²⁰O in the d5/2–s1/2–d3/2 shell model with pairing and quadrupole forces

²⁰O is modelled as four neutrons outside an inert ¹⁶O core, in the finite basis of the orbits 0d5/2, 1s1/2 and 0d3/2 at ε = 0, 0.9 and 5.1 MeV. They interact only through pairing of time-reversed states, with G = 0.8 MeV (so that a J = 0 pair in one orbit gains (j + ½)G), and the force −0.2 MeV·(r₁r₂/b²)² P₂(cos θ₁₂) between distinct nucleons, for oscillator orbitals of length b. Bound the ground-state energy E, the lowest of 81 levels.

Bounds are rounded outwards (lower ones down, upper ones up). Gaps come from the printed numbers.

Diagonal elements of the interaction V, in MeV:
d5/2–d5/2, J = 0, 2, 4: −2.96, −0.06, 0.28
d5/2–s1/2, J = 2, 3: −0.08, 0.40
d5/2–d3/2, J = 1…4: −0.35, −0.04, 0.40, −0.08
s1/2–s1/2, J = 0: −0.80
s1/2–d3/2, J = 1, 2: 0.40, 0.08
d3/2–d3/2, J = 0, 2: −2.09, 0.29
Between J = 0 pairs in d5/2, s1/2, d3/2, V ≈ [−2.96, −2.08, −2.13; −2.08, −0.80, −1.70; −2.13, −1.70, −2.09].

Average over all determinants of (d5/2)⁴. Pair counts times means of the unrounded V are 6·(−0.048) for d5/2–d5/2. With Σε = 0, this centroid gives E ≤ −0.28.

H is the sum over 6 pairs of V + (ε₁ + ε₂)/3, whose lowest eigenvalues are at least −5.188 (J = 0), −0.452 (J = 2), 0.238 (J = 4) and 0.338 (J = 2). So E ≥ 6·(−5.188) ≥ −31.13. By Yang's bound one pair state holds at most 4·10/(2·12) = 5/3 pairs, so filling the multiplets gives E ≥ (5/3)·(−5.188) + (13/3)·(−0.452) ≥ −10.61.

Minimizing ⟨H⟩ over two-body density matrices that obey necessary conditions gives a lower bound. Coupled to good angular momentum, the matrix has 30 entries. D, Q and G require ⟨O†O⟩ ≥ 0 for O = aa, a†a† and a†a, and T1 and T2 require ⟨O†O + OO†⟩ ≥ 0 for a†a†a† and a†a†a, in blocks labelled by the rank of O. Where a row's optimum clearly violates a block not yet imposed, one is named.
conditions | blocks, largest size | E ≥ | gap | violated eigenvalue | time
D | 5, 5 | −31.123 | 449% | G(1): −0.86 | 20 ms
DQ | 10, 5 | −31.123 | 449% | G(1): −0.86 | 30 ms
DG | 11, 8 | −6.053 | 2.7% | T2(1/2): −0.025 | 40 ms
DQG | 16, 8 | −6.053 | 2.7% | T2(1/2): −0.025 | 50 ms
+T1 | 22, 10 | −6.053 | 2.7% | T2(1/2): −0.025 | 70 ms
+T2 | 29, 32 | −5.923 | 0.39% | – | 0.2 s
From above, Hartree–Fock (70 ms) gives −1.447, seniority 0 (5 states, 3 ms) gives −5.822 and diagonalization (81 states, 10 ms) gives −5.901. So −5.923 ≤ E ≤ −5.901 MeV, with the lower bound from the +T2 row, whose own certificate isn't printed. Gaps to that upper bound are shares of 5.621 MeV, the trial state's gain below the centroid.

In the trial state, the DQG certificate's squares make up its gap of 0.152 MeV (D 54%, G 46%). Of its 6 G blocks, these matter most. Listed, from unrounded values, are the lowest eigenvalue at the DQ optimum, the MeV lost if the block is dropped, its squares' value in the trial state, and the main transitions in its leading square.
block | eigenvalue | loss | value | transitions
(1) | −0.86 | 1.7 | 0.01 | 66% d5/2→d5/2, 33% d3/2→d3/2
(3) | −0.86 | 1.1 | 0.02 | 45% d5/2→d5/2, 42% d3/2→d3/2, 8% d3/2→d5/2
(2) | −0.86 | 0.038 | 0.04 | 89% d3/2→d5/2, 6% d5/2→d3/2

The orbits' occupations (uncertified), and the number of pairs in the fullest J = 0 state, with I the total spin:
optimum | d5/2 | s1/2 | d3/2 | pairs | ⟨I²⟩
DQ | 2.55 | 0.86 | 0.59 | 6.00 | −50.4
DQG | 3.15 | 0.62 | 0.23 | 1.52 | 0.006
+T1 | 3.15 | 0.62 | 0.23 | 1.52 | 0.006
+T2 | 3.17 | 0.63 | 0.20 | 1.51 | 0.007
Hartree–Fock | 3.85 | 0.13 | 0.02 | 0.62 | 5.8
seniority 0 | 3.17 | 0.64 | 0.19 | 1.53 | 0
diagonalization | 3.18 | 0.62 | 0.20 | 1.52 | 0

The lowest level of each of these spins, with the same H, has these two lower bounds and upper bound:
I | DQG | +T2 | E ≤
0 | −6.06 | −5.93 | −5.90
2 | −5.30 | −4.59 | −1.57
4 | −3.12 | −1.11 | −0.90
6 | 2.01 | 5.86 | 5.88
Above the I = 0 level, I = 2 lies at 1.31 to 4.36, I = 4 lies at 4.79 to 5.03 and I = 6 lies at 11.76 to 11.81 MeV.